Planar squeezing of a spin 25: bounds from sums of squares

How closely can a spin have both S_x = 23 and S_y = 0? The mean of (S_x − 23)² + S_y² is that of H + 529. On the 51 states of S = 25, with [S_x, S_y] = iS_z,
H = S_x² + S_y² − 46 S_x.
Bound the lowest eigenvalue E.

Bounds are rounded outwards (lower ones down, upper ones up). Gaps and percentages come from the printed numbers, unless stated otherwise.

A coherent state along the unit vector n has ⟨S_x²⟩ = 612.5 n_x² + 12.5, so ⟨H⟩ = 612.5 n_x² + 612.5 n_y² − 1150 n_x + 25. At n = (√0.8844, 0, 0.34), E ≤ −514.79. At the unrounded minimum the curvatures of ⟨H⟩/S are 5.816 and 49.00, so harmonic fluctuations would lower its −514.796 by (√49.00 − √5.816)²/4, to −520.059 (uncertified). With m the projection on the unrounded best n, the states m = 24 and 23 lie 27.4 and 55.5 above m = 25, and |⟨25|H|23⟩| ≈ 15.4. Mixing m ≥ 23 gives E ≤ −518.816, m ≥ 21 gives E ≤ −519.953, m ≥ 17 gives E ≤ −521.223 and m ≥ 9 gives E ≤ −522.692.

Berezin–Lieb. H is an integral over coherent-state projectors, which resolve the identity, of a function found by S_x → 26 n_x and S_x² → 26·26.5 n_x² − 13. So E is at least that function's minimum on the sphere. The function is 689 n_x² + 689 n_y² − 1196 n_x − 26. Completing squares, E ≥ −26 − 598²/689 ≥ −545.02.

Real squares. No multiple of the Casimir S_x² + S_y² + S_z² = 650 is needed. Completing each square, E ≥ 0 − 23² ≥ −529.00. Equality would need the sharp values S_x = 23 and S_y = 0, against ΔS_y ΔS_z ≥ |⟨S_x⟩|/2 = 11.5.

Complex squares are positive too, and bring in the commutators:
A = 1.01 S_x − 22.95, A†A = 1.0201 S_x² − 46.359 S_x + 526.7025,
B = 0.01 S_z − 0.1 iS_y, B†B = 0.01 S_y² + 0.0001 S_z² − 0.001 S_x.
With 0.01 times the Casimir,
H + 6.5 = 1.01 S_x² + 1.01 S_y² + 0.01 S_z² − 46 S_x = A†A/1.01 + B†B/0.01 + r S_y² − 22.95²/1.01,
where r = 1.01 − 0.1²/0.01 ≈ 0.010 > 0. So E ≥ −6.5 − 22.95²/1.01 ≥ −527.99.

Diagonalization gives E ≤ −522.83260, which is about 8.04 below the best coherent state's −514.796. Gaps are shares of that 8.04. The ground state's unrounded moments give ⟨A†A/1.01⟩ ≈ 4.3, ⟨B†B/0.01⟩ ≈ 0.81 and ⟨r S_y²⟩ ≈ 0.025. The harmonic estimate is too high by 34%. The best sums of squares of polynomials of degree d in the spin give these bounds, beside the (uncertified) moments of their dual solutions. Each row has its own certificate, which isn't printed, so d = 1 can beat the rounded squares above.
d | operators | E ≥ | gap | ⟨S_x²⟩ | ⟨S_y²⟩ | ⟨S_z²⟩ | ⟨S_x⟩ | time
1 | 4 | −527.95424 | 64% | 518.92 | 1.00 | 130.08 | 22.78 | 20 ms
2 | 9 | −522.88316 | 0.63% | 577.41 | 2.52 | 70.08 | 23.97 | 70 ms
3 | 16 | −522.83364 | 0.013% | 578.89 | 2.52 | 68.58 | 24.01 | 0.2 s
4 | 25 | −522.83261 | 0.00012% | 578.95 | 2.52 | 68.53 | 24.01 | 0.5 s
exact | – | −522.83261 | – | 578.95 | 2.52 | 68.53 | 24.01 | –

For other spins, with the linear terms multiplied by S/25, the energy, that scale and each method's gap are below. The row S = 25 uses the figures above, and the others unrounded ones.
S | E ≤ | scale | Berezin–Lieb | real squares | d = 1 | d = 2
6 | −28.72 | 1.49 | 452% | 117% | 79% | 0.063%
25/2 | −129.08 | 3.83 | 312% | 83% | 61% | 0.20%
25 | −522.83 | 8.04 | 276% | 77% | 64% | 0.63%
50 | −2101.77 | 14.4 | 310% | 99% | 90% | 4.8%
100 | −8428.75 | 22.2 | 425% | 159% | 153% | 23%